Li₂⁵⁺ at a bond length of 20, lowest δu state: a moment bootstrap for the energy, and which identities to add

An electron moves around two fixed nuclei on the z axis: A, of charge 3, at z = −10, and B, of charge 3, at z = 10. Its distances are a from A and b from B. E is the lowest level with angular momentum 2 about the z axis that is odd in z. In atomic units, without the constant Coulomb energy between A and B,
  H = −∇²/2 + V, with V = −3/a − 3/b.
A large variational calculation gives E ≈ −0.648971 (computed), and the continuum for this symmetry starts at 0. The task is to prove a lower bound without a basis set.

Use the prolate spheroidal coordinates λ = (a + b)/20 and μ = (a − b)/20, and let p = λ² − μ², so that λ ≥ 1, −1 ≤ μ ≤ 1 and V = −3λ/(5p). The lowest state is unique and has no nodes beyond those that its symmetry forces, so it is χ times a function of λ and μ that is even in μ, where χ = (x + iy)²z. As ∇²χ = 0, ∇²(χf) = χΔf, where Δf = ∇²f + 2∇χ·∇f/χ. Then
  |∇λ|² = (λ² − 1)/(100p), |∇μ|² = (1 − μ²)/(100p), ∇λ·∇μ = 0, Δλ = 2λ/(25p) − 1/(50λp), Δμ = 1/(50μp) − 2μ/(25p).

Let ψ be the lowest state, ⟨X⟩ the mean of X with weight |ψ|², and g = ∇ ln(ψ/χ). For any function f, ⟨f(H − E)⟩ = 0, which after integrating by parts reads
  ⟨f|g|²/2 + f(V − E) − Δf/4⟩ = 0.
For any vector field Y, integrating by parts gives
  ⟨Y·g + div Y/2⟩ = 0,
where div includes the weight |χ|², so that div(h∇v) = ∇h·∇v + hΔv. Here Y and ∇f must stay bounded near the charges, have no jumps, and grow at most like a power, so that no boundary term is left. The bootstrap keeps a few of these identities, forgets that they come from a wave function, and allows any probability distribution of the configuration and of g that satisfies them. The bound is the lowest energy of any allowed distribution. An identity that this distribution already satisfies can't improve it alone. One that it violates may not either, if other distributions tie with it. To prove a bound, add the identities with multipliers, so that f and Y become sums. Completing the square in g gives
  ⟨f(V − E) − Δf/4 + div Y/2 − |Y|²/(2f)⟩ ≤ 0, provided that f ≥ 0.
So if the function in these brackets is nowhere negative with E₀ in place of E, then (E − E₀)⟨f⟩ ≥ 0, and E ≥ E₀. “Proved” means that this was verified rigorously for all configurations by Bernstein subdivision. Proved bounds are rounded down, and the gaps and their percentages come from the bounds and E as printed. Limits are for ε → 0⁺, and a vanishing probability can still add to a mean that is large there. The distributions are rounded, so they meet even the kept identities only to within about 3% of their terms.

Each round scans a list of 26 simple identities for single additions, taking each f with its matching Y. It also looks for groups, by adding all the identities up to some degree and, if they gain, dropping the least useful in turn. It sets aside additions that gain too little, are numerically doubtful, or would bring more than 6 new identities or 17 in all. Of the rest it keeps the one with the largest estimate of ln(old gap/new gap)/(n + 1), even if another has a better bound. Here n is the number of identities added, and the gap is to the computed E. Any other additions shown are picked afterwards, and only if their bounds are worse and don't nearly tie. The tests on the distributions also come afterwards, and play no part in the choice.

Start with (1) and (2):
  (1) f = 1: ⟨|g|²⟩/2 − 3⟨λ/p⟩/5 − E = 0.
  (2) Y = ∇λ: ⟨∇λ·g⟩ + ⟨λ/p⟩/25 − ⟨1/(λp)⟩/100 = 0.
With f = 1 and Y = 20∇λ, E ≥ −2 is proved, which leaves a gap of 1.4 to the computed E.
The allowed distribution with the lowest energy is about this one (computed), which no wave function has:
  probability 1 at λ = 1/ε + 1, μ = 0 (far away, in the midplane), with g = −20∇λ
  probability 13ε at λ = 1 + ε, μ = 1 (at B), with g = −20∇λ

Round 1. Some of the candidate identities, tested on this distribution with E = −2:
  (3) Y = μ∇μ: ⟨μ∇μ·g⟩ + 3⟨1/p⟩/200 − 9⟨μ²/p⟩/200 = 0.
    Here the left side is 0 + 0.098 − 0.293 ≈ −0.195.
  (4) Y = μ²∇λ: ⟨μ²∇λ·g⟩ + ⟨λμ²/p⟩/25 − ⟨μ²/(λp)⟩/100 = 0.
    Here the left side is 0 + 0.260 − 0.065 ≈ 0.195.
  (5) Y = λμ∇μ: ⟨λμ∇μ·g⟩ + 3⟨λ/p⟩/200 − 9⟨λμ²/p⟩/200 = 0.
    Here the left side is 0 + 0.098 − 0.293 ≈ −0.195.
  (6) f = λ: ⟨λ|g|²⟩/2 + ⟨1/(λp)⟩/200 − ⟨λ/p⟩/50 − 3⟨λ²/p⟩/5 − E⟨λ⟩ = 0.
    Here the left side tends to +∞.
  (7) Y = λ∇λ: ⟨λ∇λ·g⟩ + 9⟨λ²/p⟩/200 − 3⟨1/p⟩/200 = 0.
    Here the left side tends to −∞.
Adding identities to those kept so far would give (computed):
  (3): E ≥ −0.67
  (4): no gain (meaning under about 1% of what is left to gain)
  (5): E ≥ −0.72
  (6) and (7): E ≥ −1.82
Keep (3). With f = 1 and Y = 11.3∇λ − 9.7μ∇μ, E ≥ −0.67 is proved, which leaves a gap of 0.021.
The allowed distribution with the lowest energy is about this one (computed), which no wave function has:
  probability 0.59 at λ = 1.929, μ = 0.86 (11 from B), with g = −11.3∇λ + 8.34∇μ
  probability 0.41 at λ = 1, μ = 0.86 (between A and B, 1.4 from B), with g = −11.3∇λ + 8.34∇μ

Round 2. Some of the candidate identities, tested on this distribution with E = −0.67:
  (4) as above.
    Here the left side is −0.0450 + 0.0579 − 0.0124 ≈ 0.0005.
  (5) as above.
    Here the left side is 0.0365 + 0.0293 − 0.0651 ≈ 0.0007.
  (6) as above.
    Here the left side is 0.84 + 0.008 − 0.04 − 1.39 + 1.04 ≈ 0.46.
  (7) as above.
    Here the left side is −0.117 + 0.104 − 0.027 ≈ −0.040.
  (8) Y = μ³∇μ: ⟨μ³∇μ·g⟩ + ⟨μ²/p⟩/40 − 11⟨μ⁴/p⟩/200 = 0.
    Here the left side is 0.0245 + 0.0328 − 0.0533 ≈ 0.0040.
Adding identities to those kept so far would give (computed):
  (4): no gain
  (5): no gain
  (6) and (7): E ≥ −0.6658
  (8): E ≥ −0.6559
Keep (8). With f = 1 and Y = 11.165∇λ + (4.2μ³ − 13.04μ)∇μ, E ≥ −0.656 is proved, which leaves a gap of 0.0070.
The allowed distribution with the lowest energy is about this one (computed), which no wave function has:
  probability 0.61 at λ = 1.849, μ = 0.82 (10 from B), with g = −11.2∇λ + 8.38∇μ
  probability 0.39 at λ = 1, μ = 0.82 (between A and B, 1.8 from B), with g = −11.2∇λ + 8.38∇μ
  probability 0.64ε at λ = 1 + ε, μ = 1 (at B), with g = −11.2∇λ + 8.84∇μ

Round 3. Some of the candidate identities, tested on this distribution with E = −0.656:
  (9) f = λ³: ⟨λ³|g|²⟩/2 + 3⟨λ/p⟩/100 − 3⟨λ³/p⟩/40 − 3⟨λ⁴/p⟩/5 − E⟨λ³⟩ = 0.
    Here the left side is 2.43 + 0.06 − 0.22 − 2.46 + 2.79 ≈ 2.60.
  (10) Y = λ³∇λ: ⟨λ³∇λ·g⟩ + 11⟨λ⁴/p⟩/200 − ⟨λ²/p⟩/40 = 0.
    Here the left side is −0.380 + 0.226 − 0.057 ≈ −0.211.
  (11) Y = μ⁵∇μ: ⟨μ⁵∇μ·g⟩ + 7⟨μ⁴/p⟩/200 − 13⟨μ⁶/p⟩/200 = 0.
    Here the left side is 0.0144 + 0.0336 − 0.0487 ≈ −0.0007.
  (4) as above.
    Here the left side is −0.0405 + 0.0559 − 0.0120 ≈ 0.0034.
  (5) as above.
    Here the left side is 0.0360 + 0.0288 − 0.0628 ≈ 0.0020.
Adding identities to those kept so far would give (computed):
  (9) and (10): E ≥ −0.6533
  (11): E ≥ −0.6525
  (4): no gain
  (5): no gain
Keep (11). With f = 1 and Y = 11.13∇λ + (−15.92μ + 11μ³ − 4μ⁵)∇μ, E ≥ −0.6527 is proved, which leaves a gap of 0.0037.
The allowed distribution with the lowest energy is about this one (computed), which no wave function has:
  probability 0.59 at λ = 1.8, μ = 0.91 (8.9 from B), with g = −11.1∇λ + 8.69∇μ
  probability 0.28 at λ = 1, μ = 0.74 (between A and B, 2.6 from B), with g = −11.1∇λ + 8.21∇μ
  probability 0.13 at λ = 1, μ = 0.92 (between A and B, 0.80 from B), with g = −11.1∇λ + 8.72∇μ

Round 4. Some of the candidate identities, tested on this distribution with E = −0.6527:
  (4) as above.
    Here the left side is −0.0504 + 0.0568 − 0.0117 ≈ −0.0053.
  (6) as above.
    Here the left side is 0.78 + 0.008 − 0.04 − 1.35 + 0.96 ≈ 0.36.
  (12) f = μ²: ⟨μ²|g|²⟩/2 − 3⟨1/p⟩/200 + 9⟨μ²/p⟩/200 − 3⟨λμ²/p⟩/5 − E⟨μ²⟩ = 0.
    Here the left side is 0.386 − 0.026 + 0.057 − 0.852 + 0.491 ≈ 0.056.
Adding identities to those kept so far would give (computed):
  (4): no gain
  (6): E ≥ −0.6503
  (4) and (12): E ≥ −0.6525
Keep (6). With f = 1 + 0.018λ and Y = 11.362∇λ + (−16.66μ + 12.5μ³ − 5μ⁵)∇μ, E ≥ −0.65032 is proved, which leaves a gap of 0.0013.
The allowed distribution with the lowest energy is about this one (computed), which no wave function has:
  probability 0.713 at λ = 1.249, μ = 0.92 (3.3 from B), with g = −11.1∇λ + 8.69∇μ
  probability 0.27 at λ = 1, μ = 0.74 (between A and B, 2.6 from B), with g = −11.2∇λ + 8.22∇μ
  probability 0.017 at λ = 1, μ = 0.89 (between A and B, 1.1 from B), with g = −11.2∇λ + 8.65∇μ

Round 5. Some of the candidate identities, tested on this distribution with E = −0.65032:
  (13) f = λ²: ⟨λ²|g|²⟩/2 + 3⟨1/p⟩/200 − 9⟨λ²/p⟩/200 − 3⟨λ³/p⟩/5 − E⟨λ²⟩ = 0.
    Here the left side is 0.73 + 0.03 − 0.10 − 1.58 + 0.91 ≈ −0.01.
  (14) Y = λ²∇λ: ⟨λ²∇λ·g⟩ + ⟨λ³/p⟩/20 − ⟨λ/p⟩/50 = 0.
    Here the left side is −0.097 + 0.131 − 0.039 ≈ −0.005.
  (15) Y = λ²μ∇μ: ⟨λ²μ∇μ·g⟩ + 3⟨λ²/p⟩/200 − 9⟨λ²μ²/p⟩/200 = 0.
    Here the left side is 0.0369 + 0.0336 − 0.0770 ≈ −0.0065.
Adding identities to those kept so far would give (computed):
  (13) and (14): E ≥ −0.64996
  (15): E ≥ −0.64984
Keep (15). With f = 1 + 0.02λ and Y = 11.387∇λ + (−16.303μ − 0.09λ²μ + 11.7μ³ − 4.4μ⁵)∇μ, E ≥ −0.64987 is proved, which leaves a gap of 0.00090.
The allowed distribution with the lowest energy is about this one (computed), which no wave function has:
  probability 0.497 at λ = 1.2, μ = 0.91 (2.9 from B), with g = −11.1∇λ + 8.67∇μ
  probability 0.38 at λ = 1.218, μ = 0.75 (4.7 from B), with g = −11.1∇λ + 8.23∇μ
  probability 0.083 at λ = 1, μ = 0.74 (between A and B, 2.6 from B), with g = −11.2∇λ + 8.2∇μ
  probability 0.04 at λ = 1, μ = 0.92 (between A and B, 0.80 from B), with g = −11.2∇λ + 8.7∇μ

Round 6. Some of the candidate identities, tested on this distribution with E = −0.64987:
  (16) Y = λμ²∇λ: ⟨λμ²∇λ·g⟩ + 9⟨λ²μ²/p⟩/200 − 3⟨μ²/p⟩/200 = 0.
    Here the left side is −0.0546 + 0.0735 − 0.0184 ≈ 0.0005.
  (7) as above.
    Here the left side is −0.075 + 0.100 − 0.025 ≈ 0.000.
  (12) as above.
    Here the left side is 0.357 − 0.025 + 0.055 − 0.846 + 0.458 ≈ −0.001.
  (4) as above.
    Here the left side is −0.0453 + 0.0564 − 0.0107 ≈ 0.0004.
  (17) f = μ⁴: ⟨μ⁴|g|²⟩/2 − ⟨μ²/p⟩/20 + 11⟨μ⁴/p⟩/100 − 3⟨λμ⁴/p⟩/5 − E⟨μ⁴⟩ = 0.
    Here the left side is 0.264 − 0.061 + 0.102 − 0.641 + 0.334 ≈ −0.002.
  (18) Y = μ⁴∇λ: ⟨μ⁴∇λ·g⟩ + ⟨λμ⁴/p⟩/25 − ⟨μ⁴/(λp)⟩/100 = 0.
    Here the left side is −0.0342 + 0.0428 − 0.0081 ≈ 0.0005.
Adding identities to those kept so far would give (computed):
  (16): no gain
  (7): no gain
  (4) and (12): E ≥ −0.64979
  (4), (12), (17) and (18): E ≥ −0.64933
Keep (4), (12), (17) and (18). Leaving one of them out would give, for example (computed):
  (4), (12) and (17) alone: E ≥ −0.64978
  (4), (12) and (18) alone: E ≥ −0.64979
With f = 1 + 0.038λ + 2.343μ² − 1.62μ⁴ and Y = (11.645 + 26μ² − 18μ⁴)∇λ + (−19.751μ − 0.14λ²μ − 4.2μ³ + 7.6μ⁵)∇μ, E ≥ −0.64935 is proved, which leaves a gap of 0.00038.
The allowed distribution with the lowest energy is about this one (computed), which no wave function has:
  probability 0.595 at λ = 1.21, μ = 0.88 (3.3 from B), with g = −11.1∇λ + 8.69∇μ
  probability 0.24 at λ = 1.21, μ = 0.7 (5.1 from B), with g = −11.1∇λ + 7.83∇μ
  probability 0.073 at λ = 1, μ = 0.89 (between A and B, 1.1 from B), with g = −11.2∇λ + 8.75∇μ
  probability 0.051 at λ = 1, μ = 0.69 (between A and B, 3.1 from B), with g = −11.2∇λ + 7.79∇μ
  probability 0.041 at λ = 1.18, μ = 1 (on the axis, 1.8 from B), with g = −11.1∇λ + 9.36∇μ

Round 7. Some of the candidate identities, tested on this distribution with E = −0.64935:
  (13) as above.
    Here the left side is 0.71 + 0.02 − 0.10 − 1.55 + 0.91 ≈ −0.01.
  (19) f = λμ²: ⟨λμ²|g|²⟩/2 − 3⟨λ/p⟩/200 + ⟨μ²/(λp)⟩/200 + ⟨λμ²/p⟩/40 − 3⟨λ²μ²/p⟩/5 − E⟨λμ²⟩ = 0.
    Here the left side is 0.424 − 0.029 + 0.005 + 0.035 − 0.975 + 0.539 ≈ −0.001.
  (7) as above.
    Here the left side is −0.0745 + 0.0998 − 0.0249 ≈ 0.0004.
  (9) as above.
    Here the left side is 0.85 + 0.06 − 0.19 − 1.82 + 1.08 ≈ −0.02.
  (14) as above.
    Here the left side is −0.090 + 0.129 − 0.038 ≈ 0.001.
  (16) as above.
    Here the left side is −0.0545 + 0.0731 − 0.0183 ≈ 0.0003.
Adding identities to those kept so far would give (computed):
  (7): no gain
  (9), (13) and (19): E ≥ −0.64913
  (13) and (14): E ≥ −0.64933
  (16): no gain
Keep (9), (13) and (19). Leaving one of them out would give, for example (computed):
  (13) and (19) alone: no gain
  (9) and (13) alone: E ≥ −0.64920
With f = 1 + 0.5897λ − 0.362λ² + 3.05μ² + 0.08λ³ − 0.04λμ² − 2.1μ⁴ and Y = (14.7989 + 33μ² − 23μ⁴)∇λ + (−24.862μ − 0.306λ²μ − 5.566μ³ + 9.95μ⁵)∇μ, E ≥ −0.649134 is proved, which leaves a gap of 0.00016.
One more round was tried, but did not end in a better proved bound.

With 14 identities, the gap is 0.012% of the first one, and 0.025% of the binding energy.